Gap of an XYZ ferromagnet at its factorizing field on the centred square lattice

Spins ½ sit on the centred square lattice (each corner site has 4 axial bonds and 4 diagonal bonds; each centre site has 4 diagonal bonds). H sums a term h over the bonds: P + Q, where P projects on 3|↑↑⟩ − 4|↓↓⟩ and Q on the singlet. Bound the least nonzero level Δ in the limit of large tori.

All bounds are rounded outwards (lower ones down, upper ones up). The percentage width comes from the printed bounds.

In Pauli matrices, h = 1/2 − (49/100)XX′ − (1/100)YY′ − (7/100)(Z + Z′). The two uniform products of |↑⟩ ± (√3/2)|↓⟩ have zero energy, and overlap by 1/7 per site. This H also governs the second moments of a random circuit of Haar gates on sites of dimension 7.

Upper bounds. Call one ground state's spin 0 and the orthogonal spin 1. Then h gives 01 the energy 49/50 and 11 the energy 1/25, with amplitude −1/50 for 01 ↔ 10 and −2√3/25 for 01 ↔ 11. Waves of a few flips become orthogonal to both ground states on large tori. One flip spread evenly over all sites costs 6 × 24/25 = 144/25. The normalized uniform waves of one flip on corner sites, one flip on centre sites, two on axial bonds and two on diagonal bonds have the matrix [[194/25,−2/25,−4√6/25,−4√3/25], [−2/25,98/25,0,−4√3/25], [−4√6/25,0,344/25,−√2/25], [−4√3/25,−4√3/25,−√2/25,49/5]], whose lowest level gives Δ ≤ 3.90471. The best one-flip Bloch wave found gives Δ ≤ 3.919. Bloch waves of all configurations within 1, 2 moves of one flip (8, 50 per cell, 0.06 s) give 3.90471, 3.90458, and 99.8% of the best one's weight is on single flips. Allowing up to 4 moves gains nothing in the first 6 digits.

Lower bounds come from H² ≥ γH. In H², products of disjoint bonds are ≥ 0, and adjacent ones obey {h,h′} ≥ −c(h + h′), with c set by the worse parity sector of three spins:
on ↑↑↑, ↓↓↑, ↓↑↓, ↑↓↓: h + h′ = [[36,−24,0,−24], [−24,57,−25,0], [0,−25,50,−25], [−24,0,−25,57]]/50, {h,h′} = [[648,−1032,1200,−1032], [−1032,1600,−1425,1201], [1200,−1425,1250,−1425], [−1032,1201,−1425,1600]]/2500, c = 7/50
Also h² = h. So the weakest bonds, the axial ones, are left with γ = 1 − 14 × 0.14 ≈ −0.96, which proves nothing.

Knabe's argument squares the star of bonds at each site, which counts each adjacent pair once and each h² twice. The star of 8 at corner sites has gap ≥ 0.976 and the star of 4 at centre sites has gap ≥ 0.96 (a root of 2500x³ − 14300x² + 24553x − 12606). Then the weakest bonds, the diagonal ones, are left with γ = 0.976 + 0.96 − 1, and Δ ≥ 0.936.
The triangles of bonds have gap 43/25. Square each instead, correct the count of h², and pay c for the adjacent pairs left over. Then the weakest bonds, the axial ones, are left with γ = 2 × 1.72 − 1 − 10 × 0.14, and Δ ≥ 26/25.

A semidefinite program instead splits H² − γH, sharing out its nearby products and each P and Q among clusters so that every cluster's operator is ≥ 0:
clusters added | shapes so far | unknown weights | Δ ≥ | seconds
three connected sites | 7 | 18 | 1.53 | 0.03
a site with its neighbours and all their mutual bonds | 9 | 54 | 3.9002 | 6
loops of 3 and 4 sites | 10 | 58 | 3.9002 | 6
all connected sets of 4 | 31 | 245 | 3.9002 | 7
all connected sets of 5 | 123 | 1630 | 3.90413 | 16
two loops with a common bond, up to 7 sites | 124 | 1644 | 3.90417 | 17
Without the products of disjoint bonds, the last row would give 2.69.

So 3.90417 ≤ Δ ≤ 3.90458, a width of 0.011% of the upper bound.